An electron in a layer with image forces, an electric field and a Robin wall: local-energy bounds

In effective atomic units, H = −½ d²/dz² + 0.25/z − ½z acts in the 1D continuum region 0 < z < 2, with ψ = 0 at z = 0 and ∂ψ/∂z = −ψ at z = 2. The 1/z term is the repulsion from an image charge. The electric force is 0.5, towards the right wall. Bound E, the lowest level, from both sides.

Bounds, including intermediate ones, are rounded outwards (lower ones down, upper ones up). Gaps and shortfalls come from the printed numbers.

Since 0.25/z − ½z ≥ −0.875, and the lowest level without it is at least 0.6548, E ≥ −0.2202.

Put z = 2x and write ψ = f(x). On 0 < x < 1,
  Hf = [−x f″ + (1 − 8x²)f]/(8x).
The boundary conditions are f(0) = 0 and f′(1) = −2f(1). If f > 0 inside, E lies between the extremes of the local energy e = Hf/f (Barta). For e to stay finite, f needs f″(0) = f′(0).

Degree 3 allows:
  f = x(2 + x − 2x²) = 2x + x² − 2x³,
  f′ = 2 + 2x − 6x²,
  f″ = 2 − 12x,
  8x·Hf = 13x² − 18x³ − 8x⁴ + 16x⁵,
  e = (13 − 18x − 8x² + 16x³)/(16 + 8x − 16x²).
Expand both polynomials in x^j(1 − x)^(3 − j):
j | numerator | denominator | ratio
0 | 13 | 16 | 0.813
1 | 21 | 56 | 0.375
2 | −5 | 48 | −0.104
3 | 3 | 8 | 0.375
The denominators are positive, so f has no other zero and e is a weighted mean of the ratios. Rows 2 and 0, rounded outwards, prove −0.105 ≤ E ≤ 0.813. Subdivision sharpens that to 0.134 ≤ E ≤ 0.813, with e least near x = 0.76.

Degree 8 does better:
  f = x(62 + 31x − 13x² − 48x³ − 8x⁴ − 8x⁵ + 27x⁶ − 8x⁷) = 62x + 31x² − 13x³ − 48x⁴ − 8x⁵ − 8x⁶ + 27x⁷ − 8x⁸,
  f′ = 62 + 62x − 39x² − 192x³ − 40x⁴ − 48x⁵ + 189x⁶ − 64x⁷,
  f″ = 62 − 78x − 576x² − 160x³ − 240x⁴ + 1134x⁵ − 448x⁶,
  8x·Hf = 109x² + 67x³ − 136x⁴ + 336x⁵ − 758x⁶ + 539x⁷ + 56x⁸ − 216x⁹ + 64x¹⁰,
  e = (109 + 67x − 136x² + 336x³ − 758x⁴ + 539x⁵ + 56x⁶ − 216x⁷ + 64x⁸)/(496 + 248x − 104x² − 384x³ − 64x⁴ − 64x⁵ + 216x⁶ − 64x⁷).
Expand both polynomials in x^j(1 − x)^(8 − j):
j | numerator | denominator | ratio
0 | 109 | 496 | 0.21976
1 | 939 | 4216 | 0.22272
2 | 3385 | 15520 | 0.21811
3 | 7031 | 31976 | 0.21988
4 | 8857 | 39856 | 0.22223
5 | 6596 | 30216 | 0.21829
6 | 2904 | 13336 | 0.21776
7 | 686 | 3080 | 0.22273
8 | 61 | 280 | 0.21786
Rows 6 and 7, rounded outwards, prove 0.21775 ≤ E ≤ 0.22273. Subdivision sharpens that to 0.21785 ≤ E ≤ 0.22067, with e least at x = 1.

The next level is Δ ≈ 2.82 higher. Polynomials fitted to flatten e about a numerical solution's energy, checked exactly, give:
degree | lower | upper | gap/Δ | seconds
5 | 0.16 | 0.29 | 0.046 | 0.008
7 | 0.2175 | 0.2220 | 0.0016 | 0.01
9 | 0.219704 | 0.219750 | 1.6e-5 | 0.01
11 | 0.21972640 | 0.21972718 | 2.8e-7 | 0.02

At E ≈ 0.2197 the eigenfunction's series begins x + 0.5x² − 0.210x³ − 0.757x⁴ − 0.219x⁵, and f/62 begins x + 0.5x² − 0.210x³ − 0.774x⁴ − 0.129x⁵. The printed f of degree 8 has ⟨z⟩ ≈ 1.359, against 1.360 for the eigenfunction (both uncertified). Its bounds are 0.0010 Δ apart, while its mean energy is only 5.7e-9 Δ above E (from unrounded values). The comparison bound falls short of the best upper bound by 0.16 Δ (potential's minimum).

The lowest level of H + gz is concave in g, with slope ⟨z⟩. Local-energy bounds put it above 0.233317 at g = 0.01, above 0.206125 at g = −0.01 and below 0.219727 at g = 0. The two chords give 1.3590 ≤ ⟨z⟩ ≤ 1.3602.